The order of the low levels of LiHe³⁺ at R = 2.5 bohr

Two electrons move in the continuum around fixed nuclei: Li and He are a distance R apart, where R = 2.5. In atomic units Ĥ = h₁ + h₂ + 1/r₁₂, with h = −∇²/2 − 3/r_Li − 2/r_He. Energies omit the nuclear repulsion, 6/2.5 = 2.4. The point group is C∞v, of whose rotations about the z axis only multiples of 45° are used to sort the states. Levels are numbered 1¹Σ⁺, 2¹Σ⁺, … in each sector. How much of their order can be proved?

Bounds are rounded outwards (lower ones down, upper ones up). Gaps come from the printed numbers.

The states of h below −0.64 are counted by the eigenvalues above 1 of its Birman–Schwinger kernel. Expanding that in 1300 Sturmians, with a bound on the rest, shows that eigenvalue number 28 is at most 0.969, so there are only 27: 9×σ + 5×π + 3×δ + φ. Gaussian orbitals |i⟩ approximate those, and 4×π + 7×σ + δ more allow for correlation. Bounds on their residuals prove h ≥ Σ eᵢ|i⟩⟨i| − 0.64(1 − P), where P projects on all 44. These are the main ones used below, with their radius about the centre of charge, their mean inverse distance from each kind of centre (which shows where they sit) and their e:

orbital | √⟨r²⟩ | ⟨1/r_Li⟩ | ⟨1/r_He⟩ | e
1σ | 1.14 | 3.00 | 0.40 | −5.305
2σ | 1.62 | 0.44 | 1.95 | −3.231
3σ | 1.55 | 0.81 | 0.76 | −1.969
1π | 1.83 | 0.74 | 0.44 | −1.905
4σ | 2.5 | 0.79 | 0.30 | −1.701
2π | 2.4 | 0.47 | 0.57 | −1.387
5σ | 3.1 | 0.33 | 0.57 | −1.293
1δ | 2.9 | 0.40 | 0.35 | −1.103

Without repulsion a configuration has its bare energy, the sum of its e. A state with an electron outside P is only known to lie above −5.305 − 0.64 = −5.945, a ceiling on every bound from these orbitals. Bazley's projection restores part of the repulsion: by Cauchy–Schwarz, 1/r₁₂ is at least the operator that is (Q r₁₂ Q)⁻¹ on a set Q of configurations and 0 elsewhere, so that replacement lowers every level. Here Q holds all 1936 products, and the true Ĥ in the same space gives upper bounds (30 s). Each gap is relative to the level's distance below the one-electron ion at −5.303.

level | leading configuration (uncertified) | its bare energy | lower | upper | gap
1¹Σ⁺ | (1σ)² 96% | −5.305 − 5.305 = −10.610 | −8.999 | −8.887 | 3.1%
1³Σ⁺ | 1σ 2σ over 99% | −5.305 − 3.231 = −8.536 | −8.115 | −8.110 | 0.18%
2¹Σ⁺ | 1σ 2σ 98% | −5.305 − 3.231 = −8.536 | −8.103 | −8.095 | 0.29%
2³Σ⁺ | 1σ 3σ 92% | −5.305 − 1.969 = −7.274 | −6.663 | −6.655 | 0.59%
1³Π | 1σ 1π 87% | −5.305 − 1.905 = −7.210 | −6.619 | −6.612 | 0.53%
1¹Π | 1σ 1π 80% | −5.305 − 1.905 = −7.210 | −6.590 | −6.580 | 0.78%
3¹Σ⁺ | 1σ 3σ 87% | −5.305 − 1.969 = −7.274 | −6.579 | −6.553 | 2.1%
3³Σ⁺ | 1σ 4σ 82% | −5.305 − 1.701 = −7.006 | −6.426 | −6.418 | 0.72%
4¹Σ⁺ | 1σ 4σ 61% | −5.305 − 1.701 = −7.006 | −6.384 | −6.371 | 1.2%
4³Σ⁺ | 1σ 5σ 87% | −5.305 − 1.293 = −6.598 | −6.291 | −6.285 | 0.61%
5¹Σ⁺ | 1σ 5σ 65% | −5.305 − 1.293 = −6.598 | −6.273 | −6.261 | 1.3%
2³Π | 1σ 2π 84% | −5.305 − 1.387 = −6.692 | −6.254 | −6.243 | 1.2%
2¹Π | 1σ 2π 75% | −5.305 − 1.387 = −6.692 | −6.230 | −6.214 | 1.8%
1³Δ | 1σ 1δ 91% | −5.305 − 1.103 = −6.408 | −6.050 | −6.042 | 1.1%
1¹Δ | 1σ 1δ 91% | −5.305 − 1.103 = −6.408 | −6.049 | −6.041 | 1.1%

The same calculation puts every other level at −5.976 or above, so exactly 5·1 + 3·2 + 4·3 + 3·6 = 41 states lie lower, counting each level's spin and spatial degeneracy. The proved order is 1¹Σ⁺ < 1³Σ⁺ < 2¹Σ⁺ < 2³Σ⁺ < 1³Π < 1¹Π < 3¹Σ⁺ < 3³Σ⁺ < 4¹Σ⁺ < 4³Σ⁺ < 5¹Σ⁺ < 2³Π < 2¹Π < {1³Δ, 1¹Δ}, with overlapping enclosures in braces. Repulsion puts 5¹Σ⁺ below 2¹Π, although 1σ 5σ starts 0.094 above 1σ 2π.

Separate Temple–Lehmann bounds with correlated Gaussians narrow 1¹Σ⁺ to [−8.895108, −8.8950933], 1³Σ⁺ to [−8.11041628, −8.11040636], 2¹Σ⁺ to [−8.096354, −8.096320], 2³Σ⁺ to [−6.6575, −6.6561], 1³Π to [−6.613494, −6.613036], 1¹Π to [−6.581612, −6.581098], 3³Σ⁺ to [−6.4217, −6.4197] and 4³Σ⁺ to [−6.2889, −6.2863].

Where one configuration makes up at least half of both a triplet and a singlet of the same symmetry, the best of these enclosures test Hund's rule. The means are those of the pure configuration in each spin:

configuration | levels | ⟨r₁₂⟩ | ⟨1/r₁₂⟩ | singlet − triplet | lower level
1σ 2σ | 1³Σ⁺, 2¹Σ⁺ | 2.49, 2.48 | 0.431, 0.445 | [0.01405236, 0.01409628] | triplet
1σ 3σ | 2³Σ⁺, 3¹Σ⁺ | 1.85, 1.76 | 0.665, 0.810 | [0.0771, 0.1045] | triplet
1σ 1π | 1³Π, 1¹Π | 1.80, 1.71 | 0.673, 0.772 | [0.031424, 0.032396] | triplet
1σ 4σ | 3³Σ⁺, 4¹Σ⁺ | 1.88, 1.83 | 0.635, 0.765 | [0.0357, 0.0507] | triplet
1σ 5σ | 4³Σ⁺, 5¹Σ⁺ | 3.61, 3.60 | 0.318, 0.328 | [0.0133, 0.0279] | triplet
1σ 2π | 2³Π, 2¹Π | 2.71, 2.69 | 0.450, 0.482 | [0.013, 0.040] | triplet
1σ 1δ | 1³Δ, 1¹Δ | 2.89, 2.89 | 0.399, 0.402 | [−0.007, 0.009] | undecided